Choosing moments to bound the energy of a ring of 13 sites in the attractive Hubbard model

The 13 sites have one orbital each, and the 13 bonds are 1–2–…–13 and 1–13. The Hamiltonian is H = −t Σ hᵢⱼ + U Σ nᵢ↑nᵢ↓, where hᵢⱼ = Σσ (c†ᵢσ cⱼσ + h.c.) hops along a bond. Here t = 1 and U = −2, so energies are in units of t.

E₀ is the lowest energy of this finite lattice model with seven electrons. Which of nine families of constraints raise a lower bound on it most?

Bounds are rounded outwards (lower ones down, upper ones up), and in the table of candidates, shares between 1.5% and 2% are rounded down. Unless stated otherwise, gaps and percentages come from the printed numbers.

The one-electron levels are −2, −1.771 (twice), −1.136 (twice), −0.241 (twice), 0.709 (twice), 1.497 (twice) and 1.942 (twice), so seven free electrons leave an open shell, with one in the two orbitals at −1.136, at a total of −12.22. With the interaction, the best determinant found gives E₀ ≤ −14.085, and a Lanczos vector of spin 1/2 over 204,490 determinants gives E₀ ≤ −14.704. Their difference, 0.619, serves as the correlation energy.

A ground state chosen with total Sᶻ = ½ makes the matrix ⟨A†B⟩ positive semidefinite for A, B in any list of operators, and has ⟨A†(Σnᵢ − 7)⟩ = ⟨A†(Sᶻ − ½)⟩ = 0, so the least ⟨H⟩ under these conditions is a lower bound. The first list has 1, cᵢσ, nᵢ, nᵢ↑nᵢ↓, cᵢ↑cᵢ↓, the spins Sᵢ and their adjoints. Averaging over the 26 permutations of the sites that preserve H leaves 63 unknown moments, and the bound is −18.220, which up to rounding is the free value plus U for three pairs. No state has the optimal moments found. They make site 1 empty, single and double with probabilities p₀ = 0.692, p₁ = 0.077 and p₂ = 0.231, for which Cauchy–Schwarz limits √(⟨h₁₂⟩² + ⟨h₁,₁₃⟩²) to √(8p₁)(√p₀ + √p₂) = 1.03, yet they have √(0.940² + 0.940²) = 1.33.

At site 1 the equations of motion are
  [c₁↑, H] = −c₂↑ − c₁₃↑ − 2n₁↓c₁↑,
  [n₁↓c₁↑, H] = −2n₁↓c₁↑ − (n₁↓c₂↑ − S⁻₁c₂↓ + c†₂↓c₁↑c₁↓) − (n₁↓c₁₃↑ − S⁻₁c₁₃↓ + c†₁₃↓c₁↑c₁↓).
They suggest some of these nine candidates, each taken together with adjoints, spin-rotated images and i ↔ j:
- Hubbard operators: nᵢ↓cᵢ↑ on the 13 sites
- bond hops: c†ᵢσ cⱼσ′ on the 13 bonds
- charge-dressed electrons: nᵢcⱼ↑ on the 13 bonds
- pair-dressed holes: c†ⱼ↓cᵢ↑cᵢ↓ on the 13 bonds
- spin-3/2 operators: S⁺ᵢcⱼ↓ on the 13 bonds
- electron triples: cᵢ↑cᵢ↓cⱼ↑ on the 13 bonds
- distant hops: c†ᵢσ cₖσ′ on the 13 pairs i, k two bonds apart
- distant pairs: cᵢσ cₖσ′ on the 13 pairs i, k two bonds apart
- two-site density matrices: ρ ⪰ 0 on the 13 bonds

Each round tries every candidate left. The table gives the share of the remaining gap that it closes, and the best is kept. A row ends when its family is kept. Nothing tried in round 4 reaches 2%, so we stop there. Figures for sets whose bounds aren't printed use unrounded values.

candidate | round 1 | round 2 | round 3 | round 4
Hubbard operators | 77%
bond hops | 74% | 19% | 1% | 0%
charge-dressed electrons | 0% | 46%
pair-dressed holes | 0% | 7% | 21%
spin-3/2 operators | 0% | 0.1% | 1% | 0.3%
electron triples | 0% | 0% | 1.9% | 1.7%
distant hops | 12% | 0% | 0% | 0%
distant pairs | 0% | 0% | 0% | 0%
two-site density matrices | 48% | 9% | 2% | 1%

round | added | moments | largest block | seconds for the kept set | E₀ ≥ | gap/correlation energy
1 | Hubbard operators | 87 | 20 | 0.07 | −15.522 | 132%
2 | charge-dressed electrons | 167 | 27 | 0.2 | −15.144 | 71%
3 | pair-dressed holes | 285 | 40 | 0.4 | −15.053 | 56%

The charge-dressed electrons work together with the Hubbard operators: they raise the bound by under 0.001 in round 1, but by 0.378 in round 2. Once the Hubbard operators are in, the gain from bond hops falls from 2.594 to 0.157. Leaving one family out of the final set multiplies its gap by 10 (Hubbard operators), 2.2 (charge-dressed electrons) and 1.26 (pair-dressed holes).

Here are some uncertified moments of the optima found, beside the symmetry-averaged trial state's.

moment | round 1 | round 2 | round 3 | trial state
⟨n₁↑n₁↓⟩ | 0.158 | 0.140 | 0.136 | 0.122
⟨h₁₂⟩ | 0.877 | 0.885 | 0.887 | 0.886

With the multipliers checked in interval arithmetic, the families kept give −15.053 ≤ E₀ ≤ −14.704. For other values of U, here is the bracket with the first list and Hubbard operators, and the share of it that one more family closes.

U | −8 | 1 | 2 | 4 | 8 | 16
E₀ ≤ | −28.579 | −11.423 | −10.836 | −10.074 | −9.344 | −8.832
E₀ ≥ | −30.724 | −11.735 | −11.508 | −11.298 | −11.146 | −11.051
bond hops | 16% | 20% | 32% | 36% | 36% | 39%
charge-dressed electrons | 54% | 42% | 42% | 40% | 38% | 36%
pair-dressed holes | 19% | 5% | 3% | 1% | 0.4% | 0.1%
spin-3/2 operators | 1% | 0.2% | 0.1% | <0.1% | <0.1% | 0%
electron triples | 0% | 0% | 0% | 0% | 0% | 0%
distant hops | 0% | 0% | 0% | 0% | 0% | 0%
distant pairs | 0% | 0% | 0% | 0% | 0% | 0%
two-site density matrices | 38% | 6% | 4% | 2% | 1% | 1%